# A lower bound that keeps the on-site repulsion, by freezing one spin at a time: one C–C σ bond and one C–O σ bond of cyclopropanone with its O–C2 bond stretched to 1.35 Å

Cyclopropanone (C₃H₄O, SMILES O=C1CC1, with its heavy atoms numbered from the left), with its O–C2 bond stretched from 1.19 to 1.35 Å. Bond lengths in Å: C2–C4 1.46. We keep 4 electrons in 4 atom-centred combinations of RHF/6-31G orbitals, and freeze the other 26. They are 1 = sp(C2→C4), 2 = sp(C4→C2), 3 = sp(O→C2), 4 = sp(C2→O). Only the Coulomb integrals (pp|qq) and the larger exchange integrals (pq|pq) are kept, and the mean field of the others is included in h.

H = Σ h_pq E_pq + ½ Σ (pq|rs) (E_pq E_rs − δ_qr E_ps), where E_pq = a†_p↑ a_q↑ + a†_p↓ a_q↓. It is defined by these rounded integrals, in units of 10 millihartree, with h_pq = h_qp and (pq|rs) = (qp|rs) = (rs|pq). Any others are zero.
h11 = −197, h22 = −154, h33 = −203, h44 = −203, h12 = −44, h13 = 2, h14 = −11, h23 = −8, h24 = 4, h34 = −54
(11|11) = 82, (11|22) = 48, (11|33) = 39, (11|44) = 63, (22|22) = 76, (22|33) = 24, (22|44) = 34, (33|33) = 105, (33|44) = 55, (44|44) = 80
(14|14) = 5

Proved bounds are rounded outwards, gaps and percentages come from the printed bounds, and a number after “at most” is rounded up. Means, estimates and other approximate numbers below are rounded one at a time, so a list of them can miss its exact total in the last digit, and one that shows as zero may just be small.

The aim is to bound the lowest energy E of 4 electrons from below, by an argument whose matrices have only one row for each orbital. Write n1 = E_11, T12 = E_12 + E_21 and so on, and |A|² = A†A.

## A trial state

For an upper bound use a Gutzwiller state ψ. Start from the determinant with these molecular orbitals, given as unnormalized combinations of orbitals 1 to 4:
two electrons in each of (42, 50, 0, 1) and (0, −1, 50, 36)
Expand it in occupations of the original orbitals, and multiply each term by g_p for every doubly occupied p, with g = (1, 0.7, 0.7, 1).
Summing exactly over its 36 determinants gives, for the occupations and the main hops,
⟨n1⟩ ≈ 1.00, ⟨n2⟩ ≈ 1.00, ⟨n3⟩ ≈ 1.12, ⟨n4⟩ ≈ 0.88, ⟨T12⟩ ≈ 1.97, ⟨T14⟩ ≈ 0.05, ⟨T23⟩ ≈ −0.05, ⟨T34⟩ ≈ 1.95
The one-electron part of H has the mean −949.36 and the repulsion 286.92, both rounded up, so E ≤ −662.44.

## Dropping the fluctuations

Measure the charges from round values near their means, δn = n − (1, 1, 1.1, 0.9), and let W = ½ Σ (pp|qq) δn_p δn_q, summed over all p and q. Each exchange integral contributes ½ (pq|pq)(T_pq² − n_p − n_q) to H. Centre its square in the same way, and let
X = 2.5 T14²
Then
H − W − X = −433.975 − 10.9 n1 − 11 n2 − 27.5 n3 − 16 n4 − 44 T12 + 2 T13 − 11 T14 − 8 T23 + 4 T24 − 54 T34
Call the matrix of this one-electron operator F. Its eigenvalues, rounded down and checked exactly, are −77.91, −53.14, 20.2 and 45.43. The Coulomb matrix (pp|qq) is positive definite, so dropping W and X and filling the lowest levels gives Onsager's bound, E ≥ −433.975 − 2·77.91 − 2·53.14 = −696.075.

That is about 33.64 below the upper bound, and ⟨W⟩ in ψ accounts for 28.07 of it, because hopping keeps the charges fluctuating:
⟨δn1²⟩ ≈ 0.41, ⟨δn2²⟩ ≈ 0.41, ⟨δn3²⟩ ≈ 0.41, ⟨δn4²⟩ ≈ 0.41

## How much on-site repulsion can be kept

The next argument can handle on-site terms ½ u_p δn_p², so take as much of them out of W as leaves the rest a sum of squares. Then Σ u_p c_p² can't exceed Σ (pp|qq) c_p c_q for any charges c that add up to zero. The tightest limits from moving one charge between two orbitals, along with the tightest for each orbital, are
u1 + u2 ≤ 62, u1 + u4 ≤ 36, u3 + u4 ≤ 75
W is smallest on a pattern of charges near c = (3, −1, 1, −3), which gives the limit 9 u1 + u2 + u3 + 9 u4 ≤ 277.
Each unit of u_p gains about ½ ⟨δn_p²⟩, and the estimates here use unrounded values. Equal values can go up to about 13.7, for an estimated gain of 11.3. By this estimate, it is better to spend where the fluctuation is largest for its coefficient in these limits. Within the limits from every possible c, we maximize a weighted sum of the √(u_p + ū), where ū is the limit for equal values. We try weighting by the fluctuations, and then by how fast each u_p raises the next argument's bound, and keep the u with the higher bound. Tuning numerically gives
u = (5, 42, 50, 7), with an estimated gain of 21.3.
With these values, the rest of W is smallest on a pattern of charges near c = (3, −2, 2, −3), which gives the limit 9 u1 + 4 u2 + 4 u3 + 9 u4 ≤ 496.
The δn add up to zero, so eliminate δn4 from W′ = W − ½ Σ u_p δn_p² and complete the square in each of the others in turn. The weights are about 12, 7.5 and 1.7, all positive, so W′ ≥ 0, and dropping it leaves a Hubbard model.

## Freezing one spin at a time

Let z_p = n_p − 1 and s_pσ = 2 a†_pσ a_pσ − 1, which is ±1. Then ½ u_p z_p² = Δ_p (1 + s_p↑ s_p↓), with Δ = u/4. Following Langer and Mattis, give half of this interaction to each spin. The up electrons then move in a potential ±Δ_p that the down electrons set:
K↑ = Σ M_pq (a†_p↑ a_q↑ − ½ δ_pq), with M_pq = f_pq + δ_pq Δ_p s_p↓,
and likewise for K↓. Off the diagonal, f = F. On it, f_pp = F_pp − u_p z̄_p − μ − v_p, where z̄ = z − δn is roughly the mean of z, and μ is a chemical potential, which is tuned, and usually puts zero between the filled and empty eigenvalues of f, or near a half-filled one. The terms v_p z_p are held back to cancel ones that the squares will produce, so v is adjusted to match those, both before and after the squares are rounded. Take
Δ = (1.25, 10.5, 12.5, 1.75)
z̄ = (0, 0, 0.1, −0.1)
μ = −16
v = (0, 0.1, −2.1, 0.1)
Then f has the diagonal (5.1, 4.9, −14.4, 0.6). The constant gains tr F + Σ Δ + ½ Σ u z̄² + μ Σ z, and becomes −433.975 − 65.4 + 26 + 0.285 = −473.09. So
H ≥ K↑ + K↓ − 473.09 + 0.1 z2 − 2.1 z3 + 0.1 z4

For two vectors χ and φ, let C = Σ χ_p a_p↑ and B = Σ (Mφ)_p a_p↑. The s_p↓ commute with every a_q↑, so B†B + BB† is just |Mφ|², and the terms with six fermion operators cancel between these two squares:
|wC + B|² + |wC† − B†|² = w² |χ|² + |Mφ|² + w ([C†, B] + [B†, C])
If the χ and φ run over dual bases, the commutators add up to 4K↑. Since s² = 1, |Mφ|² = φ·Qφ + 2 Σ Δ_p φ_p (fφ)_p s_p↓, where Q = f² + Δ². So, dividing by 4w and adding the two spins,
K↑ + K↓ ≥ −Σ (w |χ|² + φ·Qφ/w)/2 − Σ r_p z_p, with r_p = Δ_p Σ φ_p (fφ)_p/w,
where the unlabelled sums run over the basis, and each member has its own w > 0. Call the first sum the cost. The lower triangle of Q, rounded, is
1: 2089
2: −500, 2150
3: 927, −228, 3348
4: −347, 938, 691, 3056

## Choosing the basis

The simplest choice makes χ = φ each orbital in turn, with w = √Q_pp. The cost is then about 45.7 + 46.4 + 57.9 + 55.3 = 205.3, which would give about −678.4 if the terms in z still cancelled. That wastes the off-diagonal part of Q. Replacing the basis vector φ⁽ᵏ⁾ by φ⁽ᵏ⁾ − x φ⁽ʲ⁾, and χ⁽ʲ⁾ by χ⁽ʲ⁾ + x χ⁽ᵏ⁾, keeps the bases dual. To second order it is best at x = Q_jk/(w_j (w_j + w_k)), where it gains Q_jk²/(2 w_j w_k (w_j + w_k)). These are the pairs with a Q_jk that is not rounded to zero, or the twelve largest if there are more, worked out from the unrounded Q.

| j, k | x | estimated gain |
| --- | --- | --- |
| 1, 2 | −0.12 | 0.64 |
| 1, 3 | 0.20 | 1.57 |
| 1, 4 | −0.08 | 0.24 |
| 2, 3 | −0.05 | 0.09 |
| 2, 4 | 0.20 | 1.69 |
| 3, 4 | 0.11 | 0.66 |

No basis can bring the cost below the trace of √Q, which is about 199.9. That is reached when Σ w χχᵀ = √Q, so take the χ from completing squares in √Q, which to first order gives the x above. We choose the basis before the last adjustment of v, and so with a Q slightly different from the one shown. The dual vectors φ form a triangular matrix. Round it to one decimal, move entries below its diagonal by 0.1 where that lowers the cost, and drop those that gain almost nothing. The χ are then the exact duals of the φ, and are shown rounded. Each w is near √(φ·Qφ/|χ|²), and each cost (w |χ|² + φ·Qφ/w)/2 is rounded up.

| φ | χ | φ·Qφ | w | cost |
| --- | --- | --- | --- | --- |
| (1, 0, 0, 0) | (1, −0.1, 0.2, −0.1) | 2089 | 44 | 47.06 |
| (0.1, 1, 0, 0) | (0, 1, 0, 0.2) | 2071 | 45 | 46.42 |
| (−0.2, 0, 1, 0) | (0, 0, 1, 0.1) | 3060 | 55 | 55.6 |
| (0.1, −0.2, −0.1, 1) | (0, 0, 0, 1) | 2606.3 | 51 | 51.06 |

They give r ≈ (0.015, 0.141, −2.120, 0.141). Since |z_p| ≤ 1, what is left of Σ (v_p − r_p) z_p is at least −0.12. Hence
E ≥ −473.09 − 47.06 − 46.42 − 55.6 − 51.06 − 0.12 = −673.35
which closes 68% of the gap between Onsager's bound and the upper bound.

## Where the slack is

The lower bound is at most 10.91 below the upper bound. Evaluating each nonnegative part in ψ shows where that slack lies.

| part | slack |
| --- | --- |
| W′, the repulsion that was dropped | 6.76 |
| X, the exchange squares | 2.51 |
| the squares of the first row | 0.56 |
| the squares of the second row | 0.15 |
| the squares of the third row | 0.18 |
| the squares of the fourth row | 0.60 |
| rounding, and the leftover terms in z | 0.15 |

## Result

So −673.35 ≤ E ≤ −662.44 is proved for this Hamiltonian. The window is 10.91 wide (about 109 millihartree). Diagonalizing in floating point gives E ≈ −662.61, which isn't part of the proof.

# The same method for H₅⁻ on a triangular lattice with spacing 1.05 Å

H₅⁻, on the sites (0,1), (1,0), (1,1), (2,0), (2,1) of a triangular lattice (axes at 60°) with spacing 1.05 Å. We keep all 6 electrons, in 5 atom-centred combinations of RHF/STO-6G orbitals. They are 1 = s(H1), 2 = s(H2), 3 = s(H3), 4 = s(H4), 5 = s(H5). Only the Coulomb integrals (pp|qq) are kept, and the mean field of the others is included in h.

H = Σ h_pq E_pq + ½ Σ (pq|rs) (E_pq E_rs − δ_qr E_ps), where E_pq = a†_p↑ a_q↑ + a†_p↓ a_q↓. It is defined by these rounded integrals, in units of 5 millihartree, with h_pq = h_qp and (pq|rs) = (qp|rs) = (rs|pq). Any others are zero.
h11 = −360, h22 = −396, h33 = −431, h44 = −396, h55 = −360, h12 = −45, h13 = −47, h14 = 14, h15 = 7, h23 = −33, h24 = −50, h25 = 14, h34 = −33, h35 = −47, h45 = −45
(11|11) = 171, (11|22) = 86, (11|33) = 89, (11|44) = 53, (11|55) = 47, (22|22) = 179, (22|33) = 86, (22|44) = 88, (22|55) = 53, (33|33) = 187, (33|44) = 86, (33|55) = 89, (44|44) = 179, (44|55) = 86, (55|55) = 171

The aim is to bound the lowest energy E of 6 electrons from below, by an argument whose matrices have only one row for each orbital.

## A trial state

For an upper bound use a Gutzwiller state ψ. Start from the determinant with these molecular orbitals, given as unnormalized combinations of orbitals 1 to 5:
two electrons in each of (−1, 50, 7, 50, −1), (25, 6, 12, −7, −1) and (−1, −7, 12, 6, 25)
Expand it in occupations of the original orbitals, and multiply each term by g_p for every doubly occupied p, with g = (0.65, 0.7, 0.8, 0.7, 0.65).
Summing exactly over its 100 determinants gives, for the occupations and the main hops,
⟨n1⟩ ≈ 1.34, ⟨n2⟩ ≈ 1.22, ⟨n3⟩ ≈ 0.88, ⟨n4⟩ ≈ 1.22, ⟨n5⟩ ≈ 1.34, ⟨T12⟩ ≈ 0.68, ⟨T13⟩ ≈ 1.34, ⟨T14⟩ ≈ −0.92, ⟨T23⟩ ≈ 0.20, ⟨T24⟩ ≈ 1.46, ⟨T25⟩ ≈ −0.92, ⟨T34⟩ ≈ 0.20, ⟨T35⟩ ≈ 1.34, ⟨T45⟩ ≈ 0.68
The one-electron part of H has the mean −2612.79 and the repulsion 1269.36, both rounded up, so E ≤ −1343.43.

## Dropping the fluctuations

Measure the charges from round values near their means, δn = n − (1.4, 1.2, 0.9, 1.2, 1.3), and let W = ½ Σ (pp|qq) δn_p δn_q, summed over all p and q. Then
H − W = −1710.22 + 101.9 n1 + 101.6 n2 + 90.5 n3 + 98.3 n4 + 89.5 n5 − 45 T12 − 47 T13 + 14 T14 + 7 T15 − 33 T23 − 50 T24 + 14 T25 − 33 T34 − 47 T35 − 45 T45
Its eigenvalues, rounded down and checked exactly, are −16.69, 52.76, 95.55, 164.06 and 186.09. The Coulomb matrix (pp|qq) is positive definite, so dropping W and filling the lowest levels gives Onsager's bound, E ≥ −1710.22 − 2·16.69 + 2·52.76 + 2·95.55 = −1446.98.

That is about 103.55 below the upper bound, and ⟨W⟩ in ψ accounts for 89.42 of it, because hopping keeps the charges fluctuating:
⟨δn1²⟩ ≈ 0.35, ⟨δn2²⟩ ≈ 0.37, ⟨δn3²⟩ ≈ 0.40, ⟨δn4²⟩ ≈ 0.37, ⟨δn5²⟩ ≈ 0.35

## How much on-site repulsion can be kept

The next argument can handle on-site terms ½ u_p δn_p², so take as much of them out of W as leaves the rest a sum of squares. Then Σ u_p c_p² can't exceed Σ (pp|qq) c_p c_q for any charges c that add up to zero. The tightest limits from moving one charge between two orbitals, along with the tightest for each orbital, are
u1 + u2 ≤ 178, u1 + u3 ≤ 180, u3 + u5 ≤ 180, u4 + u5 ≤ 178
W is smallest on a pattern of charges near c = (−2, 3, 0, −3, 2), which gives the limit 4 u1 + 9 u2 + 9 u4 + 4 u5 ≤ 1838.
Equal values can go up to about 70.6, for an estimated gain of 64.7. Tuning numerically gives
u = (78, 66, 76, 66, 78), with an estimated gain of 66.7.
The δn add up to zero, so eliminate δn5 from W′ = W − ½ Σ u_p δn_p² and complete the square in each of the others in turn. The weights are about 46, 16, 1.4 and 1.3, all positive, so W′ ≥ 0, and dropping it leaves a Hubbard model.

## Freezing one spin at a time

Take
Δ = (19.5, 16.5, 19, 16.5, 19.5)
z̄ = (0.4, 0.2, −0.1, 0.2, 0.3)
μ = 122
v = (−7.5, −3.6, 2.1, −4.4, −7.9)
Then f has the diagonal (−43.8, −30, −26, −32.5, −48). The constant gains tr F + Σ Δ + ½ Σ u z̄² + μ Σ z, and becomes −1710.22 + 481.8 + 91 + 12.77 + 122 = −1002.65. So
H ≥ K↑ + K↓ − 1002.65 − 7.5 z1 − 3.6 z2 + 2.1 z3 − 4.4 z4 − 7.9 z5

The lower triangle of Q, rounded, is
1: 6778
2: 4270, 6982
3: 3975, 4955, 7633
4: 2418, 2954, 5038, 7139
5: 306, 2394, 4172, 4572, 7163

## Choosing the basis

The simplest choice makes χ = φ each orbital in turn, with w = √Q_pp. The cost is then about 82.3 + 83.6 + 87.4 + 84.5 + 84.6 = 422.4, which would give about −1425.1 if the terms in z still cancelled. That wastes the off-diagonal part of Q. These are the pairs with a Q_jk that is not rounded to zero, or the twelve largest if there are more, worked out from the unrounded Q.

| j, k | x | estimated gain |
| --- | --- | --- |
| 1, 2 | 0.31 | 7.99 |
| 1, 3 | 0.28 | 6.47 |
| 1, 4 | 0.18 | 2.52 |
| 1, 5 | 0.02 | 0.04 |
| 2, 3 | 0.35 | 9.84 |
| 2, 4 | 0.21 | 3.68 |
| 2, 5 | 0.17 | 2.41 |
| 3, 4 | 0.34 | 10.00 |
| 3, 5 | 0.28 | 6.84 |
| 4, 5 | 0.32 | 8.64 |

No basis can bring the cost below the trace of √Q, which is about 371.6. That is reached when Σ w χχᵀ = √Q, so take the χ from completing squares in √Q, which to first order gives the x above.

| φ | χ | φ·Qφ | w | cost |
| --- | --- | --- | --- | --- |
| (1, 0, 0, 0, 0) | (1, 0.3, 0.29, 0.187, −0.056) | 6778 | 75 | 90.65 |
| (−0.3, 1, 0, 0, 0) | (0, 1, 0.3, 0.09, 0.187) | 5030 | 67 | 75.5 |
| (−0.2, −0.3, 1, 0, 0) | (0, 0, 1, 0.3, 0.29) | 4482 | 62 | 72.55 |
| (−0.1, 0, −0.3, 1, 0) | (0, 0, 0, 1, 0.3) | 4626 | 65 | 71.01 |
| (0.2, −0.1, −0.2, −0.3, 1) | (0, 0, 0, 0, 1) | 3885 | 62 | 62.34 |

They give r ≈ (−7.52, −3.65, 2.07, −4.43, −7.89). Since |z_p| ≤ 1, what is left of Σ (v_p − r_p) z_p is at least −0.14. Hence
E ≥ −1002.65 − 90.65 − 75.5 − 72.55 − 71.01 − 62.34 − 0.14 = −1374.84
which closes 70% of the gap between Onsager's bound and the upper bound.

## Where the slack is

The lower bound is at most 31.41 below the upper bound.

| part | slack |
| --- | --- |
| W′, the repulsion that was dropped | 22.77 |
| the squares of the first row | 1.85 |
| the squares of the second row | 1.52 |
| the squares of the third row | 1.89 |
| the squares of the fourth row | 1.61 |
| the squares of the fifth row | 1.57 |
| rounding, and the leftover terms in z | 0.19 |
| rounding of the total and of the rows above | 0.01 |

## Result

So −1374.84 ≤ E ≤ −1343.43 is proved for this Hamiltonian. The window is 31.41 wide (about 157 millihartree). Diagonalizing in floating point gives E ≈ −1345.96, which isn't part of the proof.

# The same method for H₅⁻ on a triangular lattice with spacing 1.55 Å

H₅⁻, on the sites (0,1), (1,0), (1,1), (2,0), (2,1) of a triangular lattice (axes at 60°) with spacing 1.55 Å. We keep all 6 electrons, in 5 atom-centred combinations of RHF/STO-6G orbitals. They are 1 = s(H1), 2 = s(H2), 3 = s(H3), 4 = s(H4), 5 = s(H5). Only the Coulomb integrals (pp|qq) are kept, and the mean field of the others is included in h.

H = Σ h_pq E_pq + ½ Σ (pq|rs) (E_pq E_rs − δ_qr E_ps), where E_pq = a†_p↑ a_q↑ + a†_p↓ a_q↓. It is defined by these rounded integrals, in units of 5 millihartree, with h_pq = h_qp and (pq|rs) = (qp|rs) = (rs|pq). Any others are zero.
h11 = −297, h22 = −326, h33 = −352, h44 = −326, h55 = −297, h12 = −22, h13 = −22, h14 = 5, h15 = 3, h23 = −18, h24 = −23, h25 = 5, h34 = −18, h35 = −22, h45 = −22
(11|11) = 161, (11|22) = 65, (11|33) = 66, (11|44) = 38, (11|55) = 34, (22|22) = 164, (22|33) = 65, (22|44) = 66, (22|55) = 38, (33|33) = 166, (33|44) = 65, (33|55) = 66, (44|44) = 164, (44|55) = 65, (55|55) = 161

The aim is to bound the lowest energy E of 6 electrons from below, by an argument whose matrices have only one row for each orbital.

## A trial state

For an upper bound use a Gutzwiller state ψ. Start from the determinant with these molecular orbitals, given as unnormalized combinations of orbitals 1 to 5:
two electrons in each of (−1, 25, 4, 25, −1), (50, 12, 21, −13, −2) and (−2, −13, 21, 12, 50)
Expand it in occupations of the original orbitals, and multiply each term by g_p for every doubly occupied p, with g = (0.4, 0.45, 0.6, 0.45, 0.4).
Summing exactly over its 100 determinants gives, for the occupations and the main hops,
⟨n1⟩ ≈ 1.30, ⟨n2⟩ ≈ 1.21, ⟨n3⟩ ≈ 0.98, ⟨n4⟩ ≈ 1.21, ⟨n5⟩ ≈ 1.30, ⟨T12⟩ ≈ 0.58, ⟨T13⟩ ≈ 1.19, ⟨T23⟩ ≈ 0.24, ⟨T24⟩ ≈ 1.24, ⟨T34⟩ ≈ 0.24, ⟨T35⟩ ≈ 1.19, ⟨T45⟩ ≈ 0.58
The one-electron part of H has the mean −2030.47 and the repulsion 975.87, both rounded up, so E ≤ −1054.60.

## Dropping the fluctuations

Measure the charges from round values near their means, δn = n − (1.3, 1.2, 1, 1.2, 1.3), and let W = ½ Σ (pp|qq) δn_p δn_q, summed over all p and q. Then
H − W = −1392.71 + 65.6 n1 + 66.9 n2 + 58.6 n3 + 66.9 n4 + 65.6 n5 − 22 T12 − 22 T13 + 5 T14 + 3 T15 − 18 T23 − 23 T24 + 5 T25 − 18 T34 − 22 T35 − 22 T45
Its eigenvalues, rounded down and checked exactly, are 6.96, 45.99, 68.67, 95.45 and 106.5. The Coulomb matrix (pp|qq) is positive definite, so dropping W and filling the lowest levels gives Onsager's bound, E ≥ −1392.71 + 2·6.96 + 2·45.99 + 2·68.67 = −1149.47.

That is about 94.87 below the upper bound, and ⟨W⟩ in ψ accounts for 72.86 of it, because hopping keeps the charges fluctuating:
⟨δn1²⟩ ≈ 0.28, ⟨δn2²⟩ ≈ 0.27, ⟨δn3²⟩ ≈ 0.30, ⟨δn4²⟩ ≈ 0.27, ⟨δn5²⟩ ≈ 0.28

## How much on-site repulsion can be kept

The next argument can handle on-site terms ½ u_p δn_p², so take as much of them out of W as leaves the rest a sum of squares. Then Σ u_p c_p² can't exceed Σ (pp|qq) c_p c_q for any charges c that add up to zero. The tightest limits from moving one charge between two orbitals, along with the tightest for each orbital, are
u1 + u2 ≤ 195, u1 + u3 ≤ 195, u3 + u5 ≤ 195, u4 + u5 ≤ 195
W is smallest on a pattern of charges near c = (−1, 2, 0, −2, 1), which gives the limit u1 + 4 u2 + 4 u4 + u5 ≤ 822.
Equal values can go up to about 81.9, for an estimated gain of 56.9. Tuning numerically gives
u = (92, 76, 84, 76, 92), with an estimated gain of 58.5.
With these values, the rest of W is smallest on a pattern of charges near c = (−1, 1, 0, −1, 1), which gives the limit u1 + u2 + u4 + u5 ≤ 342.
The δn add up to zero, so eliminate δn5 from W′ = W − ½ Σ u_p δn_p² and complete the square in each of the others in turn. The weights are about 35, 13, 0.73 and 1.1, all positive, so W′ ≥ 0, and dropping it leaves a Hubbard model.

## Freezing one spin at a time

Take
Δ = (23, 19, 21, 19, 23)
z̄ = (0.3, 0.2, 0, 0.2, 0.3)
μ = 74
v = (−9.8, −4, 0.3, −3.9, −9.5)
Then f has the diagonal (−26.2, −18.3, −15.7, −18.4, −26.5). The constant gains tr F + Σ Δ + ½ Σ u z̄² + μ Σ z, and becomes −1392.71 + 323.6 + 105 + 11.32 + 74 = −878.79. So
H ≥ K↑ + K↓ − 878.79 − 9.8 z1 − 4 z2 + 0.3 z3 − 3.9 z4 − 9.5 z5

The lower triangle of Q, rounded, is
1: 2217
2: 1275, 2058
3: 1162, 1400, 2303
4: 613, 948, 1402, 2062
5: 106, 612, 1168, 1284, 2233

## Choosing the basis

The simplest choice makes χ = φ each orbital in turn, with w = √Q_pp. The cost is then about 47.1 + 45.4 + 48.0 + 45.4 + 47.3 = 233.2, which would give about −1112.0 if the terms in z still cancelled. That wastes the off-diagonal part of Q. These are the pairs with a Q_jk that is not rounded to zero, or the twelve largest if there are more, worked out from the unrounded Q.

| j, k | x | estimated gain |
| --- | --- | --- |
| 1, 2 | 0.29 | 4.12 |
| 1, 3 | 0.26 | 3.14 |
| 1, 4 | 0.14 | 0.95 |
| 1, 5 | 0.02 | 0.03 |
| 2, 3 | 0.33 | 4.82 |
| 2, 4 | 0.23 | 2.40 |
| 2, 5 | 0.15 | 0.94 |
| 3, 4 | 0.31 | 4.83 |
| 3, 5 | 0.26 | 3.16 |
| 4, 5 | 0.31 | 4.14 |

No basis can bring the cost below the trace of √Q, which is about 209.0. That is reached when Σ w χχᵀ = √Q, so take the χ from completing squares in √Q, which to first order gives the x above.

| φ | χ | φ·Qφ | w | cost |
| --- | --- | --- | --- | --- |
| (1, 0, 0, 0, 0) | (1, 0.3, 0.29, 0.117, −0.007) | 2217.4 | 43 | 51.33 |
| (−0.3, 1, 0, 0, 0) | (0, 1, 0.3, 0.19, 0.117) | 1492.5 | 36 | 41.25 |
| (−0.2, −0.3, 1, 0, 0) | (0, 0, 1, 0.3, 0.29) | 1426 | 35 | 40.92 |
| (0, −0.1, −0.3, 1, 0) | (0, 0, 0, 1, 0.3) | 1342.8 | 35 | 38.26 |
| (0.1, 0, −0.2, −0.3, 1) | (0, 0, 0, 0, 1) | 1402 | 37 | 37.45 |

They give r ≈ (−9.76, −4.00, 0.31, −3.90, −9.45). Since |z_p| ≤ 1, what is left of Σ (v_p − r_p) z_p is at least −0.1. Hence
E ≥ −878.79 − 51.33 − 41.25 − 40.92 − 38.26 − 37.45 − 0.1 = −1088.1
which closes 65% of the gap between Onsager's bound and the upper bound.

## Where the slack is

The lower bound is at most 33.50 below the upper bound.

| part | slack |
| --- | --- |
| W′, the repulsion that was dropped | 14.40 |
| the squares of the first row | 4.64 |
| the squares of the second row | 3.41 |
| the squares of the third row | 3.39 |
| the squares of the fourth row | 3.49 |
| the squares of the fifth row | 4.07 |
| rounding, and the leftover terms in z | 0.10 |

## Result

So −1088.10 ≤ E ≤ −1054.60 is proved for this Hamiltonian. The window is 33.50 wide (about 168 millihartree). Diagonalizing in floating point gives E ≈ −1058.13, which isn't part of the proof.